Two qubits, and two modes with transverse and rotating-wave coupling

With Pauli matrices X, Y, Z and untruncated oscillators a and b, in units of a's quantum,
H = 0.25(Z₁ + Z₂) + a†a + b†b + 0.6(X₁ − X₂)(a + a†) + [(0.4(X₁ + X₂) − 0.4i(Y₁ + Y₂))b† + h.c.].
Bound the ground energy E from below, by sums of squares and by constraints on the ground state's moments.

Bounds are rounded outwards (lower ones down, upper ones up). Gaps and percentages come from the printed numbers, unless stated otherwise.

H is real and commutes with Z₁Z₂(−1)^(a†a + b†b) and the relabelling (2 → 1, 1 → 2, a → −a). A Ritz state with up to 16 quanta gives E ≤ −1.5993211, which is S ≈ 1.10 below the uncoupled level at −0.500. Dropping the squares A†A with A = 0.6(X₁ − X₂) + a and A†A with A = 0.4(X₁ + X₂) − 0.4i(Y₁ + Y₂) + b leaves −1.36 − 0.07(Z₁ + Z₂) + 0.4X₁X₂ − 0.32Y₁Y₂, so E ≥ −2.0935, a gap of 0.45 S.

Any other squares A†A may be dropped too, if what remains acts on the qubits alone. Letting A combine a, a†, b, b† and qubit operators of the same symmetry gives −1.7650, closing 66% of that gap. Further terms in A, the best pair first, with the runners-up in brackets:
Z₁Z₂a and Z₁Z₂a†: −1.7309, 73% closed (in their place, the pair with Y₁Y₂a would reach about −1.7352 and that with Y₁Y₂b −1.7390).
(Z₁a − Z₂a) and (Z₁a† − Z₂a†): −1.6578, 88% closed (in their place, the pair with Y₁Y₂b would reach about −1.7007 and that with (i(X₁Y₂a − Y₁X₂a)) −1.7133).
(i(X₁Y₂a − Y₁X₂a)) and (i(X₁Y₂a† − Y₁X₂a†)): −1.6319, 93% closed (in their place, the pair with Y₁Y₂b would reach about −1.6453 and that with X₁X₂b −1.6512).
Z₁Z₂b and Z₁Z₂b†: −1.6127, 97% closed (in their place, the pair with Y₁Y₂b would reach about −1.6283 and that with X₁X₂a −1.6314).
X₁X₂b and X₁X₂b†: −1.6091, 98% closed (in their place, the pair with Y₁Y₂b would reach about −1.6091 and that with (Z₁b + Z₂b) −1.6123).

Pruned and rounded, such a certificate is H = R + Σ Qᵢⱼvᵢ†vⱼ, with Q positive semidefinite and given by its lower triangle:
v = (X₁ − X₂, i(Y₁ − Y₂), i(Y₁Z₂ − Z₁Y₂), a, a†, Z₁Z₂a, Z₁Z₂a†),
Q = [0.237; −0.026, 0.004; 0.067, −0.007, 0.024; 0.381, −0.045, 0.094, 0.658; 0.012, 0, 0.013, −0.01, 0.022; 0.06, −0.007, 0.011, 0.115, −0.01, 0.024; 0.033, −0.002, 0.018, 0.024, 0.021, −0.004, 0.024].
v = (X₁ + X₂, i(Y₁ + Y₂), i(Y₁Z₂ + Z₁Y₂), b, b†, Z₁a − Z₂a, Z₁a† − Z₂a†),
Q = [0.206; −0.114, 0.259; −0.061, −0.008, 0.055; 0.381, −0.304, −0.023, 0.937; 0.019, 0.096, −0.023, 0, 0.063; 0.006, 0.143, −0.012, −0.006, 0.085, 0.127; −0.03, 0.035, −0.003, −0.085, 0.006, 0.007, 0.009].
Expanding reproduces H's terms with oscillators, for example:
X₁a: 0.381 + 0.012 + 0.011 + 0.018 + 0.143 + 0.035 = 0.6
X₁b: 0.381 + 0.019 = 0.4
iY₁b: 0.304 + 0.096 = 0.4
a†a: 0.658 + 0.022 + 0.024 + 0.024 + 2·0.127 + 2·0.009 = 1
b†b: 0.937 + 0.063 = 1
iY₁a: 0.045 − 0.006 − 0.03 − 0.012 + 0.003 = 0
X₁Z₂a: −0.007 − 0.002 − 0.006 + 0.03 − 0.012 − 0.003 = 0
iY₁Z₂a: −0.06 + 0.033 − 0.094 + 0.013 + 0.143 − 0.035 = 0
iY₁Z₂b: 0.023 − 0.023 = 0
a²: −0.01 − 0.004 + 2·0.007 = 0
What remains is R = −1.697 + 0.002Y₁Y₂, whose lowest eigenvalue gives E ≥ −1.699. This short version closes 80% of the first gap.

Allowing every A that is linear in the oscillators is the same as minimizing ⟨H⟩ over moments of degree 2 with all ⟨A†A⟩ ≥ 0, and gives −1.6081. An eigenstate also has ⟨[H, O]⟩ = 0, which that optimum violates. Of the most violated cases, these four gain most, with shares from unrounded bounds:
[H, X₁b] = −0.4 − 0.4Z₁ − 0.4X₁X₂ + 0.4iX₁Y₂ − X₁b + 0.5iY₁b + 0.8(Z₁b² − Z₁b†b) has the mean 0.027. Imposed alone, it closes 8.5% of what is left.
[H, X₁Z₂a] = −0.6Z₂ + 0.6iX₁Y₂ − X₁Z₂a + 0.5iY₁Z₂a + 1.2i(X₁Y₂a² + X₁Y₂a†a) − 0.8(X₁X₂ab − X₁X₂b†a − Z₁Z₂ab + Z₁Z₂b†a) − 0.8i(X₁Y₂ab + X₁Y₂b†a) has the mean −0.015. Imposed alone, it closes 1.3% of what is left.
[H, X₁a] = −0.6 + 0.6X₁X₂ − X₁a + 0.5iY₁a + 0.8(Z₁ab − Z₁b†a) has the mean 0.0074. Imposed alone, it closes under 1% of what is left.
[H, iY₁Z₂b] = −0.4Z₂ + 0.4iY₁X₂ + 0.4(Y₁Y₂ − Z₁Z₂) + 0.5X₁Z₂b − iY₁Z₂b − 1.2(Y₁Y₂ab + Y₁Y₂a†b + Z₁Z₂ab + Z₁Z₂a†b) − 0.8i(Y₁X₂b² − Y₁X₂b†b) + 0.8(Y₁Y₂b² + Y₁Y₂b†b − Z₁Z₂b² − Z₁Z₂b†b) has the mean −0.0053. Imposed alone, it closes under 1% of what is left.
A ground state has ⟨O†[H, O]⟩ ≥ 0 as well, since O cannot lower its energy. The cases that limit the fourth moments are
O = a²: ⟨1.2(X₁a†²a − X₂a†²a) + 2a†²a²⟩ ≤ 0.
O = ab: ⟨0.4(X₁a†b†a + X₂a†b†a) − 0.4i(Y₁a†b†a + Y₂a†b†a) + 0.6(X₁a†b†b − X₂a†b†b) + 2a†b†ab⟩ ≤ 0.
O = b²: ⟨0.8(X₁b†²b + X₂b†²b) − 0.8i(Y₁b†²b + Y₂b†²b) + 2b†²b²⟩ ≤ 0.

In the table O runs over the products whose commutator fits the degree, and ⟨Oᵢ†[H, Oⱼ]⟩ is a positive matrix.
constraints | moments | lower bound | gap/S | time
degree 2: squares | 38 | −1.6081 | 0.0080 | 20 ms
and [H, O] | 38 | −1.6057 | 0.0058 | 20 ms
and O†[H, O] | 38 | −1.6057 | 0.0058 | 30 ms
degree 4: squares alone | 157 | −1.6081 | 0.0080 | 0.1 s
and O†[H, O] for O = a², ab, b² | 157 | −1.6011 | 0.0016 | 0.1 s
and [H, O] | 157 | −1.60010 | 7.1e-4 | 0.1 s
and O†[H, O] | 157 | −1.5993263 | 4.7e-6 | 0.5 s
Squares of degree 4 alone gain nothing, as their quartic terms cannot cancel. The solver's residuals are bounded with the ground state's ‖aᵏψ‖ ≤ 1.2ᵏ and ‖bᵏψ‖ ≤ 1.6ᵏ, which follow from taking those powers for O. Maximizing ⟨H⟩ under the last row's constraints gives E ≤ −1.579 with no trial state.

With ⟨H⟩ held below the Ritz bound, the sixth row encloses these moments of the equal mixture of ground states:
moment | first row's optimum (uncertified) | proved
⟨Z₁⟩ | −0.153 | [−0.126, −0.118]
⟨X₁a⟩ | −1.035 | [−1.04, −1.00]
⟨X₁b⟩ | −0.011 | [−0.016, −0.008]
⟨iY₁b⟩ | −0.194 | [−0.22, −0.19]
⟨a²⟩ | 1.242 | [1.21, 1.24]
⟨a†a⟩ | 1.191 | [1.13, 1.18]
⟨b†b⟩ | 0.090 | [0.09, 0.11]